Handy–Bessis bounds for the well 0.25 exp(2x) + 10 exp(x) − 0.5 exp(−x) + 2 exp(−2x)

A particle on the whole line has H = p² + V, with V = 0.25 exp(2x) + 10 exp(x) − 0.5 exp(−x) + 2 exp(−2x) and ħ = 2m = 1. Bound the lowest level, E₀.

Bounds, including derived ones, are rounded outwards (lower ones down, upper ones up). Widths and widening factors come from the printed numbers.

In z = eˣ the potential is 0.25z² + 10z − 0.5z⁻¹ + 2z⁻², and a prime is d/dx = z d/dz. The lowest state has no node, so μₜ = ∫zᵗψ dx are the moments of a positive measure. For a test function h, (H − E)h = R with
  R = −h″ + (0.25z² + 10z − 0.5z⁻¹ + 2z⁻² − E)h.
At E = E₀, ∫Rψ dx = 0. Taking h = zᵗ for any integer t gives
  0.25μₜ₊₂ + 10μₜ₊₁ − [t² + E]μₜ − 0.5μₜ₋₁ + 2μₜ₋₂ = 0
With μ₀ = 1, in terms of E, μ₁, μ₋₁ and μ₂,
  μ₋₂ = 0.5E − 5μ₁ + 0.25μ₋₁ − 0.125μ₂
  μ₋₃ = (−160 + 4E − 44μ₁ + 18μ₋₁ + 16Eμ₋₁ − μ₂)/32
  μ₃ = 2 + 4μ₁ + 4Eμ₁ − 8μ₋₁ − 40μ₂
  μ₋₄ = (−176 + 132E + 32E² − 1324μ₁ − 320Eμ₁ − 558μ₋₁ + 32Eμ₋₁ − 33μ₂ − 8Eμ₂)/128

Their Hankel matrix must be positive, also when weighted by z. Where that fails, some h has R > 0, which the integral above forbids at E₀. At E = 12,
  h = z² − 6z + 11.5 − 4.3z⁻¹ + 0.5z⁻²
  h″ = 4z² − 6z − 4.3z⁻¹ + 2z⁻²
  R = 0.25z⁴ + 8.5z³ − 73.125z² + 191.425z − 175.875 + 43.15z⁻¹ + 17.15z⁻² − 8.85z⁻³ + z⁻⁴
R is positive for z > 0, with minimum 0.27 at z ≈ 0.695. As h > 0 too, the local energy E + R/h exceeds E, and E₀ > 12 (Barta).
At E = 13,
  h = z⁴ − 16z³ + 95z² − 250z + 308.8 − 150z⁻¹ + 35z⁻² − 4z⁻³ + 0.2z⁻⁴
  h″ = 16z⁴ − 144z³ + 380z² − 250z − 150z⁻¹ + 140z⁻² − 36z⁻³ + 3.2z⁻⁴
  R = 0.25z⁶ + 6z⁵ − 165.25z⁴ + 1239z³ − 4027.8z² + 6471z − 5190.65 + 1794.6z⁻¹ + 57.65z⁻² − 227.5z⁻³ + 66.2z⁻⁴ − 8.1z⁻⁵ + 0.4z⁻⁶
R is positive for z > 0, with minimum 0.48 at z ≈ 0.666. Also h > 0, so E₀ > 13.
At E = 18,
  h = z³ − 10z² + 36z − 49.4 + 21.4z⁻¹ − 3.5z⁻² + 0.2z⁻³
  h″ = 9z³ − 40z² + 36z + 21.4z⁻¹ − 14z⁻² + 1.8z⁻³
  R = 0.25z⁵ + 7.5z⁴ − 118z³ + 567.15z² − 1165.65z + 1064.325 − 344.85z⁻¹ − 30.5z⁻² + 39.15z⁻³ − 7.1z⁻⁴ + 0.4z⁻⁵
R is positive for z > 0, with minimum 0.34 at z ≈ 1.51. Here h changes sign at z ≈ 0.317 and 1.88. Kept only where h < 0, so that hR < 0, the test function is a trial state of energy below E, so E₀ < 18.
The table has the best bounds found as more moments are used, each with an exactly checked h. Diagonalization guides the search for E. The interval's width is relative to the first excitation energy, E₁ − E₀ ≈ 7.14.

moments | matrix size | E₀ | width | seconds
z⁻² to z² | 3 | ≥ 10.4 | — | 0.02
z⁻³ to z³ | 4 | ≥ 10.4 | — | 0.03
z⁻⁴ to z⁴ | 5 | ≥ 12.4 | — | 0.03
z⁻⁵ to z⁵ | 6 | [12.4, 16.8] | 0.62 | 0.04
z⁻⁶ to z⁶ | 7 | [13.3, 16.6] | 0.46 | 0.05
z⁻⁷ to z⁷ | 8 | [13.3, 14.7] | 0.20 | 0.06
z⁻⁸ to z⁸ | 9 | [13.70, 14.5] | 0.11 | 0.07
z⁻¹⁰ to z¹⁰ | 11 | [13.86, 14.12] | 0.036 | 0.1
z⁻¹² to z¹² | 13 | [13.948, 14.021] | 0.010 | 0.2
z⁻¹⁴ to z¹⁴ | 15 | [13.977, 13.997] | 0.0028 | 0.2
z⁻¹⁶ to z¹⁶ | 17 | [13.9854, 13.9905] | 7.1×10⁻⁴ | 0.3

With moments from z⁻¹⁰ to z¹⁰: leaving out the matrix weighted by z widens the interval to [11.9, 20.6], by a factor of 33.

E₀ is concave in the coefficient of z in V, with slope ⟨z⟩. The same method gives E₀ ≥ 13.1603 at 9 and E₀ ≥ 14.7827 at 11. The chords to E₀ ≤ 13.9905 at 10 put ⟨z⟩ in [0.792, 0.831], and diagonalization gives 0.810.

Let E* be the lowest level for V = 0.25 exp(2x) + 10 exp(x) − 0.25 exp(−x) + 2 exp(−2x). With test functions h,
  R = −h″ + (0.25z² + 10z − 0.25z⁻¹ + 2z⁻² − E)h
  0.25μₜ₊₂ + 10μₜ₊₁ − [t² + E]μₜ − 0.25μₜ₋₁ + 2μₜ₋₂ = 0
  μ₋₂ = 0.5E − 5μ₁ + 0.125μ₋₁ − 0.125μ₂
  μ₋₃ = (−320 + 4E − 48μ₁ + 33μ₋₁ + 32Eμ₋₁ − μ₂)/64
  μ₃ = 1 + 4μ₁ + 4Eμ₁ − 8μ₋₁ − 40μ₂
At E = 12,
  h = z² − 8z + 20 − 8z⁻¹ + z⁻²
  h″ = 4z² − 8z − 8z⁻¹ + 4z⁻²
  R = 0.25z⁴ + 8z³ − 91z² + 301.75z − 315.75 + 93z⁻¹ + 26z⁻² − 16.25z⁻³ + 2z⁻⁴
R is positive for z > 0, with minimum 0.56 at z ≈ 0.698. Also h > 0, so E* > 12.
At E = 18,
  h = z³ − 10z² + 36z − 49.5 + 21.4z⁻¹ − 3.5z⁻² + 0.2z⁻³
  h″ = 9z³ − 40z² + 36z + 21.4z⁻¹ − 14z⁻² + 1.8z⁻³
  R = 0.25z⁵ + 7.5z⁴ − 118z³ + 567.375z² − 1169.15z + 1075.125 − 357.175z⁻¹ − 25.35z⁻² + 38.275z⁻³ − 7.05z⁻⁴ + 0.4z⁻⁵
R is positive for z > 0, with minimum 0.22 at z ≈ 1.51. Here h changes sign at z ≈ 0.312 and 1.90, so E* < 18.
Moments from z⁻¹⁶ to z¹⁶ put E* in [14.3375, 14.3428], and E* − E₀ in [0.3470, 0.3574].